One qubit and two modes with transverse and quadrature coupling

With Pauli matrices X, Y, Z and untruncated oscillators a and b, in units of a's quantum,
H = 1.5Z + a†a + 1.5b†b + 0.6X(a + a†) + [0.6iYb† + h.c.].
Bound the ground energy E from below, by sums of squares and by constraints on the ground state's moments.

Bounds are rounded outwards (lower ones down, upper ones up). Gaps and percentages come from the printed numbers, unless stated otherwise.

H is real and commutes with Z(−1)^(a†a + b†b). A Ritz state with up to 6 quanta gives E ≤ −1.67588833, which is S ≈ 0.176 below the uncoupled level at −1.500. Dropping the squares A†A with A = 0.6X + a and 1.5A†A with A = 0.4iY + b leaves −0.6 + 1.5Z, so E ≥ −2.1000, a gap of 2.4 S.

Any other squares A†A may be dropped too, if what remains acts on the qubit alone. Letting A combine a, a†, b, b† and qubit operators of the same symmetry gives −1.6884, closing 97% of that gap. Further terms in A, the best pair first:
Za and Za†: −1.6791, 99% closed (in their place, the pair with Zb would reach about −1.6805).
Zb and Zb†: −1.67627, 99.9% closed.

Pruned and rounded, such a certificate is H = R + Σ Qᵢⱼvᵢ†vⱼ, with Q positive semidefinite and given by its lower triangle:
v = (X, iY, a, a†, b, b†),
Q = [0.8; −0.75, 0.78; 0.39, −0.23, 0.92; 0.21, −0.23, 0, 0.08; −0.2, 0.41, −0.06, −0.09, 1.44; 0.2, −0.19, 0.09, 0.06, 0, 0.06].
Expanding reproduces H's terms with oscillators, here up to adjoints:
Xa: 0.39 + 0.21 = 0.6
iYb: −0.41 − 0.19 = −0.6
a†a: 0.92 + 0.08 = 1
b†b: 1.44 + 0.06 = 1.5
iYa: 0.23 − 0.23 = 0
Xb: −0.2 + 0.2 = 0
ab: 0.09 − 0.09 = 0
b†a: −0.06 + 0.06 = 0
What remains is R = −1.72, so E ≥ −1.72. This short version closes 90% of the first gap.

Allowing every A that is linear in the oscillators is the same as minimizing ⟨H⟩ over moments of degree 2 with all ⟨A†A⟩ ≥ 0, and gives −1.67627. An eigenstate also has ⟨[H, O]⟩ = 0, which that optimum violates. Of the most violated cases, these four gain most, with shares from unrounded bounds:
[H, Xa] = −0.6 − Xa + 3iYa − 1.2(Zab − Zb†a) has the mean 0.0024. Imposed alone, it closes under 1% of what is left.
[H, iYa] = −0.6Z + 3Xa − iYa − 1.2(Za² + Za†a) has the mean 0.0030. Imposed alone, it closes under 1% of what is left.
[H, iYb] = 0.6 + 3Xb − 1.5iYb − 1.2(Zab + Za†b) has the mean −0.0017. Imposed alone, it closes under 1% of what is left.
[H, Xb] = 0.6Z − 1.5Xb + 3iYb − 1.2(Zb² − Zb†b) has the mean −8.1e-4. Imposed alone, it closes under 1% of what is left.
A ground state has ⟨O†[H, O]⟩ ≥ 0 as well, since O cannot lower its energy. The cases that limit the fourth moments are
O = a²: ⟨1.2Xa†²a + 2a†²a²⟩ ≤ 0.
O = ab: ⟨0.6iYa†b†a + 0.6Xa†b†b + 2.5a†b†ab⟩ ≤ 0.
O = b²: ⟨1.2iYb†²b + 3b†²b²⟩ ≤ 0.

In the table O runs over the products whose commutator fits the degree, and ⟨Oᵢ†[H, Oⱼ]⟩ is a positive matrix.
constraints | moments | lower bound | gap/S | time
degree 2: squares | 17 | −1.67627 | 0.0022 | 10 ms
and [H, O] | 17 | −1.67607 | 0.0010 | 10 ms
and O†[H, O] | 17 | −1.67607 | 0.0010 | 20 ms
degree 4: squares alone | 75 | −1.67627 | 0.0022 | 40 ms
and O†[H, O] for O = a², ab, b² | 75 | −1.6758896 | 7.2e-6 | 40 ms
and [H, O] | 75 | −1.67588902 | 3.9e-6 | 40 ms
and O†[H, O] | 75 | −1.67588836 | 1.7e-7 | 50 ms
Squares of degree 4 alone gain nothing, as their quartic terms cannot cancel. The solver's residuals are bounded with the ground state's ‖aᵏψ‖ ≤ 0.6ᵏ and ‖bᵏψ‖ ≤ 0.4ᵏ, which follow from taking those powers for O. Maximizing ⟨H⟩ under the last row's constraints gives E ≤ −1.6758878 with no trial state.

With ⟨H⟩ held below the Ritz bound, the sixth row encloses these moments of the equal mixture of ground states:
moment | first row's optimum (uncertified) | proved
⟨Z⟩ | −0.917 | [−0.9172, −0.9171]
⟨Xa⟩ | −0.168 | [−0.1668, −0.1667]
⟨iYb⟩ | 0.137 | [0.1367, 0.1368]
⟨a²⟩ | 0.101 | [0.1000, 0.1001]
⟨a†a⟩ | 0.035 | [0.0336, 0.0337]
⟨b†b⟩ | 0.020 | [0.0202, 0.0203]